Two proposed lower bounds for masses 3, 1 and 4 and charges −1, −1 and 2

In the 3D continuum (ħ = 1), three particles with masses 3, 1 and 4 and charges −1, −1 and 2 have
H = p₁²/6 + p₂²/2 + p₃²/8 + 1/r₁₂ − 2/r₁₃ − 2/r₂₃.
E is the bottom of the spectrum at zero total momentum.
Test these claims.
(a) Particle 1 has at least −24/7, and screens particle 2's attraction from 2 to 1, so E ≥ −24/7 − 0.8·1²/2.
(b) With reduced masses the bare state is exp(−24r₁₃/7 − 1.6r₂₃), where ⟨r₁₂⟩ ≤ 1.056. Bazley's projection gives E ≥ −176/35 + min(1/1.056, 1.2).

Final and intermediate bounds are rounded outwards (lower ones down, upper ones up) unless marked otherwise, with their coefficients rounded in the safe direction and the masses around a fixed centre up. The gap comes from the printed bounds.

1. A trial state. Any state's mean energy bounds E from above. Put r₁₂ = x + y, r₁₃ = x + z, r₂₃ = y + z, with volume r₁₂r₁₃r₂₃ dx dy dz. For the weight exp(−αx − βy − γz), let Π = αβγ. In units of 1/Π³, the overlap (the integral of 1) is 2(α + β + γ)(αβ + αγ + βγ) − 4Π, and the integral of 1/r₁₂ is 2α²β² + (α + β + γ)Π. By parts, ψ = e^(−F) has ⟨p²⟩ = ⟨∇²F⟩/2. Take ψ = exp(−7r₁₃/2 − r₂₃).
ψ² has (α, β, γ) = (7, 2, 9), Π = 126 and overlap 2·18·95 − 4·126 = 2916. 1/r₁₂ gives 2·14² + 2268 = 2660, 1/r₁₃ gives 2·63² + 2268 = 10206 and 1/r₂₃ gives 2·18² + 2268 = 2916.
Then p₁² gives (7/2)·10206 = 35721, p₂² gives 2916 and p₃² gives (7/2)·10206 + 2916 = 38637. The kinetic energy is (1/6)·35721 + (1/2)·2916 + (1/8)·38637 = 97929/8 and the net attraction is −2660 + 2·10206 + 2·2916 = 23584.
Multiplying the exponents by λ gives ⟨H⟩ ≤ 4.1980λ² − 8.0877λ. At λ ≈ 0.9633, E ≤ −8.0877²/(4·4.1980) ≤ −3.895.

2. A bound that holds. Since p₃² = (p₁ + p₂)² = p₁²/2 − p₂² + 2((1/2)p₁ + p₂)², the kinetic energy is at least that of masses 2.19 and 4/3 around a fixed centre. Without 1/r₁₂ the ground state is exp(−4.38r₁₃ − 8r₂₃/3), at −4.38 − 8/3 = −1057/150, and the next level is 2 higher. The bare ground state has ⟨r₁₂⟩ = 3/8.76 + 3/(16/3) − (3·4.38² + 7·4.38·(8/3) + 3·(8/3)²)/(2·(1057/150)³) ≤ 0.6755, so by Cauchy–Schwarz 1/r₁₂ is at least 1/0.6755 times its projector. That lifts this one state and leaves the next level where it is.
E ≥ −1057/150 + min(1/0.6755, 2) ≥ −5.567.

3. The claims.
(a) comes to −3.829 (rounded down), and is false: the trial state lies at least 0.066 below it. By Newton's theorem 1/r₂₃ is the most that a spherical cloud can repel, so this is an upper bound.
(b) comes to about −4.082, which the bounds here don't decide. The argument fails. That state isn't an eigenfunction without repulsion. The term (1/4)p₁·p₂ takes both signs, and a correlated state can make it negative.

Result: −5.567 ≤ E ≤ −3.895. The gap is 42.9% of the trial state's total binding, 3.895.